Delsarte–Yudin bounds for 54 particles on the sphere S⁷ with the Riesz repulsion 1/√r

N = 54 classical particles lie on the unit sphere in ℝ⁸, and r is the chord between two. The energy E sums 1/√r over all 1431 pairs, and E₀ is its minimum.

Bounds are rounded outwards (lower ones down, upper ones up). Gaps come from the printed bounds, and shares of the gap are rounded so that they add up.

With t = x·y = 1 − r²/2, a pair has f(t) = 1/(2 − 2t)^(1/4). The zonal polynomials of S⁷ are P₁ = t, P₂ = (8t² − 1)/7, P₃ = (10t³ − 3t)/7, P₄ = (40t⁴ − 20t² + 1)/21, P₅ = (56t⁵ − 40t³ + 5t)/21, … By the addition theorem, each structure factor S_k = 1 + (1/27) Σ_pairs P_k(t) is a sum of squares. For h = Σ c_k P_k,
E = 1458 c₀ − 27 h(1) + Σ_pairs (f − h) + 27 Σ_(k≥1) c_k S_k,
so E₀ ≥ 1458 c₀ − 27 h(1) if h ≤ f and c₁, c₂, … ≥ 0.

Where should h touch f? The uniform moments are ⟨t^j⟩ = 0, 1/8, 0, 3/80, 0, … If S₁ to S_m vanished, a particle's 53 partners would have Σ t^j = 54⟨t^j⟩ − 1 = −1, 23/4, −1, 41/40, −1, … up to j = m. Rule m, the Gauss or Radau quadrature for these sums, puts w partners at each root t of a polynomial. As f's derivatives are nonnegative, its Hermite interpolant there is an h ≤ f. Each has c_k ≥ 0, and proves E₀ ≥ 27 Σ w f. The last column is the rule's own 1 + Σ w P_(m+1)(t), which no real configuration can make negative. All entries are calculated from the unrounded t and w.
m | polynomial | t (w) | f(t) | lower bound | S_(m+1)
1 | 53t + 1 | −0.019 (53) | 0.8370 | 1197.7 | −6.5
2 | (t + 1)(208t − 19) | −1 (5.35), 0.091 (47.65) | 0.7071, 0.8613 | 1210.20 | −6.2
3 | 180t² + 28t − 19 | −0.412 (21.83), 0.256 (31.17) | 0.7714, 0.9055 | 1216.764 | −0.50
4 | (t + 1)(190t² + 18t − 19) | −1 (0.44), −0.367 (23.26), 0.272 (29.3) | 0.7071, 0.7777, 0.9105 | 1217.055 | 1.2
At m = 5, 50t³ + 140t² + 13t − 14 has a root outside (−1, 1). Rule 4 has S₆ = 2.6, S₇ = 0.11, S₈ = 0.85, S₉ = 0.78, S₁₀ = 1.6, and nothing negative up to k = 18, so by duality those degrees add nothing.

For an explicit h of degree 4, round the nodes to −1, −0.4, −0.4, 0.3, 0.3 (doubled where h is tangent). Calculated unrounded and shown to 6 decimals, f's divided differences are
order 0: 0.707107, 0.773055, 0.773055, 0.919323, 0.919323
order 1: 0.109914, 0.138046, 0.208954, 0.32833
order 2: 0.046886, 0.101297, 0.170537
order 3: 0.041855, 0.098914
order 4: 0.043892
h = 0.707107 + 0.109914(t + 1) + 0.046886(t + 1)(t + 0.4) + 0.041855(t + 1)(t + 0.4)² + 0.043892(t + 1)(t + 0.4)²(t − 0.3)
= 0.840365 + 0.210117t + 0.140659t² + 0.107692t³ + 0.043892t⁴
= 0.859593 + 0.242425 P₁ + 0.142279 P₂ + 0.075385 P₃ + 0.023043 P₄.
Here f − h = (t + 1)(t + 0.4)²(t − 0.3)² f⁽⁵⁾(ξ)/120 ≥ 0, h(1) = 1.342725 and E₀ ≥ 1217.03.

The best of 1000 numerical descents has, numerically, 22 kinds of site, with t from −0.767 to 0.398. Its verified energy gives 1217.055 ≤ E₀ ≤ 1217.286. Random positions average 1233.63, so the correlation energy (the amount that the upper bound saves) is 16.34. Relative to the correlation energy, the gap is 120% at degree 1, 43% at 2, 3.2% at 3 and 1.4% at 4.

Of the remaining gap of 0.231, Σ (f − h) supplies 81.7% (all shares are uncertified, and from unrounded values). Here the trial's pairs are assigned to the relaxed optimum's nearest shell in t:
r | partners, relaxed | partners, trial | share of gap
1.206 | 29.3 | 29.93 | 46.1%
1.654 | 23.3 | 23 | 34.9%
2.000 | 0.44 | 0.07 | 0.7%
The S_k supply 18.3%. Forbidding P_k at degree 4 adds the last column to the relative gap. A 0 means zero within the solvers' tolerance.
k | c_k | relaxed S_k | trial S_k | share of gap | loss
1 | 0.242 | 0 | 1.4×10⁻⁹ | under 0.1% | 823%
2 | 0.140 | 0 | 0.00033 | 0.6% | 118%
3 | 0.0736 | 0 | 0.0037 | 3.2% | 42%
4 | 0.0226 | 0 | 0.055 | 14.5% | 1.8%

No slack term can exceed the gap, so a ground state has every r ≥ 0.45 (by interval bounds on the last f − h; the trial's least is 1.097) and S₁ ≤ 0.231/(27c₁) ≤ 0.036, or |Σx| ≤ 1.4.